Choosing moments to bound the energy of an acyclic C₁₃H₁₅ radical in the Hubbard model

The molecule is C₁₃H₁₅, with the SMILES [CH2]C=CC(C=CC=CC=C)=CC=C. Its 13 carbons, numbered in that order, have one π orbital each, and the 12 bonds are 1–2–…–10, 11–12–13 and 4–11. The Hamiltonian is H = −t Σ hᵢⱼ + U Σ nᵢ↑nᵢ↓, where hᵢⱼ = Σσ (c†ᵢσ cⱼσ + h.c.) hops along a bond. Here t = 1 and U = 3, so energies are in units of t.

E₀ is the lowest energy of this finite lattice model with 13 π electrons. Which of 10 families of constraints raise a lower bound on it most cheaply?

Bounds are rounded outwards (lower ones down, upper ones up). Unless stated otherwise, gaps and percentages come from the printed numbers.

The Hückel levels are ±2.091, ±1.756, ±1.414, ±1.291, ±0.871, ±0.342 and 0, so 13 free electrons leave an open shell, with one in the orbital at 0, at a total of −15.53. With the interaction, the best determinant found gives E₀ ≤ −7.1423, and a matrix-product state of bond dimension 200 gives E₀ ≤ −8.3919. Their difference, 1.2496, serves as the correlation energy.

A ground state chosen with total Sᶻ = ½ makes the matrix ⟨A†B⟩ positive semidefinite for A, B in any list of operators, and has ⟨A†(Σnᵢ − 13)⟩ = ⟨A†(Sᶻ − ½)⟩ = 0, so the least ⟨H⟩ under these conditions is a lower bound. The first list has 1, cᵢσ, nᵢ, nᵢ↑nᵢ↓, cᵢ↑cᵢ↓, the spins Sᵢ and their adjoints. Averaging over particle–hole conjugation and the symmetry (1↔13, 2↔12, 3↔11) leaves 425 unknown moments, and the bound is −15.5323, which up to rounding is no better than dropping the interaction. No state has the optimal moments found. They make atom 9 empty, single and double with probabilities p₀ = 0.000, p₁ = 1.000 and p₂ = 0.000, for which Cauchy–Schwarz limits √(⟨h₈₉⟩² + ⟨h₉,₁₀⟩²) to √(8p₁)(√p₀ + √p₂) = 0.00, yet they have √(0.988² + 1.725²) = 1.99.

At atom 4 the equations of motion are
  [c₄↑, H] = −c₃↑ − c₅↑ − c₁₁↑ + 3n₄↓c₄↑,
  [n₄↓c₄↑, H] = 3n₄↓c₄↑ − (n₄↓c₃↑ − S⁻₄c₃↓ + c†₃↓c₄↑c₄↓) − (n₄↓c₅↑ − S⁻₄c₅↓ + c†₅↓c₄↑c₄↓) − (n₄↓c₁₁↑ − S⁻₄c₁₁↓ + c†₁₁↓c₄↑c₄↓).
They suggest some of these 10 candidates, each taken together with adjoints, spin-rotated images and i ↔ j:
- Hubbard operators: nᵢ↓cᵢ↑ on the 13 atoms
- singlet pairs: cᵢ↑cⱼ↓ − cᵢ↓cⱼ↑ on the 12 bonds
- triplet pairs: cᵢ↑cⱼ↑ on the 12 bonds
- spin-dressed electrons: Sᶻᵢcⱼ↑ + S⁻ᵢcⱼ↓ on the 12 bonds
- charge-dressed electrons: nᵢcⱼ↑ on the 12 bonds
- spin twists: Sᵢ×Sⱼ on the 12 bonds
- spin-dressed Hubbard operators: Sᶻᵢ(nⱼ↓ − ½)cⱼ↑ + S⁻ᵢ(nⱼ↑ − ½)cⱼ↓ on the 12 bonds
- distant spin dressings: Sᶻᵢcₖ↑ + S⁻ᵢcₖ↓ on the 12 pairs i, k two bonds apart
- two-site density matrices: ρ ⪰ 0 on the 12 bonds
- three-site density matrices: ρ ⪰ 0 on the 12 connected triples

Each round tries every candidate left. The table gives the share of the remaining gap that it closes, and in brackets the moments that it adds. Of those that close at least 2% and a third of the round's largest share, the best per added moment is kept. A row ends when its family is kept. We stop after six rounds. Figures for sets whose bounds aren't printed use unrounded values.

candidate | round 1 | round 2 | round 3 | round 4 | round 5 | round 6
Hubbard operators | 87% (150) | 78% (123) | 66% (123)
singlet pairs | 54% (42) | 35% (42)
triplet pairs | 0% (183) | <0.1% (165) | 2% (165) | 0% (165) | <0.1% (156) | 0.1% (130)
spin-dressed electrons | 0% (363) | 43% (336) | 68% (336) | 56% (498)
charge-dressed electrons | 62% (346) | 36% (319) | 6% (319) | 18% (481) | 7% (736) | 9% (642)
spin twists | 0% (174) | 20% (174) | 61% (174) | 12% (174) | 13% (165) | 0% (130)
spin-dressed Hubbard operators | <0.1% (380) | 13% (353) | 19% (353) | 25% (498) | 36% (737) | 23% (642)
distant spin dressings | 0% (330) | 16% (330) | 40% (330) | 32% (461) | 41% (774) | 23% (723)
two-site density matrices | 42% (27)
three-site density matrices | 81% (794) | 68% (767) | 71% (758) | 47% (732) | 37% (620)

round | added | moments | largest block | seconds for the kept set | E₀ ≥ | gap/correlation energy
1 | two-site density matrices | 452 | 20 | 0.6 | −12.5509 | 333%
2 | singlet pairs | 494 | 20 | 0.5 | −11.0940 | 216%
3 | Hubbard operators | 617 | 20 | 0.8 | −9.3016 | 73%
4 | spin-dressed electrons | 1115 | 38 | 2.3 | −8.7967 | 32%
5 | three-site density matrices | 1735 | 38 | 8.5 | −8.6471 | 20%
6 | spin-dressed Hubbard operators | 2377 | 56 | 14 | −8.5886 | 16%

The spin-dressed electrons work together with the two-site density matrices: they raise the bound by under 0.001 in round 1, but by 1.773 in round 2. Once the Hubbard operators are in, the gain from three-site density matrices falls from 1.909 to 0.424. Leaving one family out of the final set multiplies its gap by 1.00 (two-site density matrices), 1.00 (singlet pairs), 1.54 (Hubbard operators), 1.90 (spin-dressed electrons), 1.31 (three-site density matrices) and 1.30 (spin-dressed Hubbard operators).

Here are some uncertified moments of the optima found, beside the symmetry-averaged trial state's. Some spin correlations are left out.

moment | round 1 | round 2 | round 6 | trial state
⟨n₁↑n₁↓⟩ | 0.072 | 0.093 | 0.090 | 0.093
⟨n₂↑n₂↓⟩ | 0.072 | 0.126 | 0.133 | 0.133
⟨n₃↑n₃↓⟩ | 0.072 | 0.099 | 0.120 | 0.123
⟨n₄↑n₄↓⟩ | 0.052 | 0.098 | 0.150 | 0.155
⟨n₅↑n₅↓⟩ | 0.059 | 0.095 | 0.127 | 0.130
⟨h₁₂⟩ | 1.292 | 1.343 | 1.289 | 1.340
⟨h₂₃⟩ | 1.360 | 1.305 | 1.026 | 0.960
⟨h₃₄⟩ | 1.083 | 1.102 | 1.006 | 1.021
⟨h₄₅⟩ | 1.143 | 1.134 | 0.893 | 0.801
⟨h₅₆⟩ | 1.265 | 1.283 | 1.262 | 1.318
⟨S₁·S₂⟩ | – | – | −0.404 | −0.432
⟨S₂·S₃⟩ | – | – | −0.258 | −0.224
⟨S₃·S₄⟩ | – | – | −0.247 | −0.243
⟨S₄·S₅⟩ | – | – | −0.192 | −0.141

The mean occupations per one-electron orbital, each rounded on its own, are:

level | round 1 | round 2 | round 6 | trial state
−2.091 | 1.997 | 1.995 | 1.914 | 1.904
−1.756 | 1.986 | 1.992 | 1.894 | 1.883
−1.414 | 1.966 | 1.979 | 1.853 | 1.846
−1.291 | 1.994 | 1.992 | 1.855 | 1.841
−0.871 | 1.924 | 1.930 | 1.782 | 1.770
−0.342 | 1.905 | 1.903 | 1.573 | 1.633
0.000 | 1.000 | 1.000 | 1.000 | 1.000
0.342 | 0.095 | 0.097 | 0.427 | 0.367
0.871 | 0.076 | 0.070 | 0.218 | 0.230
1.291 | 0.006 | 0.008 | 0.145 | 0.159
1.414 | 0.034 | 0.021 | 0.147 | 0.154
1.756 | 0.014 | 0.008 | 0.106 | 0.117
2.091 | 0.003 | 0.005 | 0.086 | 0.096

With the multipliers checked in interval arithmetic, the families kept give −8.5886 ≤ E₀ ≤ −8.3919. For other values of U, here is the bracket with the first list and Hubbard operators, and the share of it that one more family closes.

U | 1 | 2 | 4 | 8 | 16
E₀ ≤ | −12.614 | −10.241 | −6.989 | −3.997 | −2.083
E₀ ≥ | −12.856 | −10.860 | −8.068 | −5.074 | −2.788
singlet pairs | 0% | 0% | 0% | 0% | 0%
triplet pairs | 0% | 0% | 0% | 0% | 0%
spin-dressed electrons | 54% | 56% | 55% | 55% | 57%
charge-dressed electrons | 19% | 18% | 18% | 16% | 12%
spin twists | 0% | 0% | 0% | 0% | 0%
spin-dressed Hubbard operators | 15% | 18% | 29% | 53% | 61%
distant spin dressings | 45% | 37% | 28% | 18% | 9%
two-site density matrices | 0% | 0% | <0.1% | 0.5% | 0.4%
three-site density matrices | 22% | 30% | 38% | 52% | 64%